A one-dimensional cluster A₄B₂ with contact forces

The real line holds four bosons A of mass 1 and two bosons B of mass 1. H = Σpᵢ²/2mᵢ + Σgᵢⱼδ(xᵢ − xⱼ) over 15 pairs (ħ = 1), where g(AA) = −4, g(AB) = −3 and g(BB) = −1. Is A₄B₂ stable, and where is the bottom E of its spectrum?

Decimal bounds, including those on the margin of stability, are rounded outwards (lower ones down, upper ones up). Percentages come from the printed bounds.

A pair of reduced mass μ has the cusp exp(−κ|x|), with κ = −μg: κ(AA) = 4 × 1/2 = 2, κ(AB) = 3 × 1/2 = 3/2 and κ(BB) = 1 × 1/2 = 1/2. So A₂ is bound at −½ × 2 × 4 = −4, AB is bound at −½ × 3/2 × 3 = −9/4 and B₂ is bound at −½ × 1/2 × 1 = −1/4.

Hall–Post: the internal kinetic energy is the sum of the pairs' relative ones with weights (mᵢ + mⱼ)/6, and each weight divides that pair's energy. That gives E ≥ −6 × 4/(1/3) − 8 × (9/4)/(1/3) − (1/4)/(1/3) = −507/4 = −126.7500.

Barta: E is at least the least Hψ/ψ of any positive ψ. The product ψ of the 15 cusps cancels every δ, and decays in each gap at the rate a = Σκ of the pairs spanning it. With vᵢ = −∂ᵢ ln ψ/mᵢ, the nine orderings up to reflection have
ordering | a | v | Hψ/ψ = −Σ½mv² | probability, rounded to sum to 1
AAAABB | 9, 14, 15, 12, 13/2 | −9, −5, −1, 3, 11/2, 13/2 | −377/4 | 0.1435
AAABAB | 9, 14, 15, 25/2, 13/2 | −9, −5, −1, 5/2, 6, 13/2 | −383/4 | 0.1378
AAABBA | 9, 14, 15, 25/2, 9 | −9, −5, −1, 5/2, 7/2, 9 | −413/4 | 0.0995
AABAAB | 9, 14, 29/2, 25/2, 13/2 | −9, −5, −1/2, 2, 6, 13/2 | −377/4 | 0.1425
AABABA | 9, 14, 29/2, 25/2, 9 | −9, −5, −1/2, 2, 7/2, 9 | −407/4 | 0.1029
AABBAA | 9, 14, 29/2, 14, 9 | −9, −5, −1/2, 1/2, 5, 9 | −425/4 | 0.0460
ABAAAB | 9, 25/2, 29/2, 25/2, 13/2 | −9, −7/2, −2, 2, 6, 13/2 | −359/4 | 0.1596
ABAABA | 9, 25/2, 29/2, 25/2, 9 | −9, −7/2, −2, 2, 7/2, 9 | −389/4 | 0.0577
BAAAAB | 13/2, 25/2, 29/2, 25/2, 13/2 | −13/2, −6, −2, 2, 6, 13/2 | −329/4 | 0.1105
The least value, in AABBAA, proves E ≥ −425/4 = −106.2500. The probabilities go as 1/Πa, halved for AABBAA, ABAABA and BAAAAB with no separate mirror image, and averaging with their unrounded values gives E ≤ −94.8041.

The v need not be a gradient. Squaring ∂ᵢ + mᵢvᵢ proves E ≥ −max Σ½mv² whenever the separation speeds of two neighbours, before and after their exchange, add up to at least −2g: 8 for AA, 6 for AB and 2 for BB. The optimum rounds to this, with v reversed and negated in mirror images.
ordering | v | Σ½mv²
AAAABB | −9.02, −5.02, −1.02, 2.98, 5.55, 6.55 | 95.0933
AAABAB | −8.95, −4.95, −0.95, 2.26, 5.69, 6.89 | 95.23165
AAABBA | −8.81, −4.81, −0.81, 2.55, 3.55, 8.35 | 95.1179
AABAAB | −8.86, −4.86, −0.98, 1.81, 5.81, 7.08 | 95.1191
AABABA | −8.74, −4.74, −0.74, 1.9, 3.81, 8.54 | 95.23025
AABBAA | −8.59, −4.59, −0.5, 0.5, 4.59, 8.59 | 95.1062
ABAAAB | −8.78, −4.21, −2.09, 1.91, 5.91, 7.24 | 95.0872
ABAABA | −8.67, −4, −2, 2, 4, 8.67 | 95.1689
BAAAAB | −7.43, −6, −2, 2, 6, 7.43 | 95.2049
In ABAAAB, for instance, AB has 4.57 + 1.43 = 6 with BAAAAB, BA has 2.12 + 3.88 = 6 with AABAAB, AA has 2 × 4 = 8 and AB has 1.33 + 4.67 = 6 with ABAABA. Hence E ≥ −95.23165.

For an upper bound, let the rate in a gap depend freely on the two groups that it separates: a = 8.8 for A–A₃B₂, 6.9 for B–A₄B, 13.8 for A₂–A₂B₂, 12.7 for AB–A₃B, 12.2 for B₂–A₄, 14.9 for A₃–AB₂ and 14.7 for A₂B–A₂B.
ordering | probability | v | Σ½mv² | contacts Σga
AAAABB | 0.1439 | −8.8, −5, −1.1, 2.7, 5.3, 6.9 | 93.32 | −35.2 − 55.2 − 59.6 − 36.6 − 6.9 = −193.5
AAABAB | 0.1382 | −8.8, −5, −1.1, 2.2, 5.8, 6.9 | 94.87 | −35.2 − 55.2 − 44.7 − 38.1 − 20.7 = −193.9
AAABBA | 0.1084 | −8.8, −5, −1.1, 2.2, 3.9, 8.8 | 100.6 | −35.2 − 55.2 − 44.7 − 12.7 − 26.4 = −174.2
AABAAB | 0.1401 | −8.8, −5, −0.9, 2, 5.8, 6.9 | 94.25 | −35.2 − 41.4 − 44.1 − 50.8 − 20.7 = −192.2
AABABA | 0.1099 | −8.8, −5, −0.9, 2, 3.9, 8.8 | 99.95 | −35.2 − 41.4 − 44.1 − 38.1 − 26.4 = −185.2
AABBAA | 0.0505 | −8.8, −5, −0.9, 0.9, 5, 8.8 | 103.3 | −35.2 − 41.4 − 14.7 − 41.4 − 35.2 = −167.9
ABAAAB | 0.1522 | −8.8, −3.9, −2, 2, 5.8, 6.9 | 90.95 | −26.4 − 38.1 − 58.8 − 50.8 − 20.7 = −194.8
ABAABA | 0.0597 | −8.8, −3.9, −2, 2, 3.9, 8.8 | 96.65 | −26.4 − 38.1 − 58.8 − 38.1 − 26.4 = −187.8
BAAAAB | 0.0971 | −6.9, −5.8, −2, 2, 5.8, 6.9 | 85.25 | −20.7 − 50.8 − 58.8 − 50.8 − 20.7 = −201.8
The unrounded entries give E ≤ −95.0039, and sums of 3, 8 and 24 such functions, which lack in–out correlation between identical particles, give −95.0396, −95.0546 and −95.0578 (0.58 s).

Against E ≤ −95.0578, relative gaps are 33% for Hall–Post, 12% for Barta and 0.096% for the unrounded v, whose bound is −95.1488 (30 ms). Uncertified, the optimum's multipliers (and the trial state) give probability 0.147 (0.150) to ABAAAB, 0.143 (0.144) to AAAABB and 0.139 (0.141) to AABAAB, the trial state's three likeliest orderings, while ⟨δ⟩ is 4.15 (4.13) for AA, 3.65 (3.66) for AB and 3.03 (3.08) for BB.

The same bound on the fragments gives thresholds of at least −65.2641 for B + A₄B, at least −49.2811 for A + A₃B₂, −161/4 for B₂ + A₄, at least −33.1338 for AB + A₃B, at least −24.8360 for A₂ + A₂B₂, at least −22.4246 for A₂B + A₂B and at least −21.8196 for A₃ + AB₂. So A₄B₂ is stable, by at least 29.7937, or about 31% of |E|.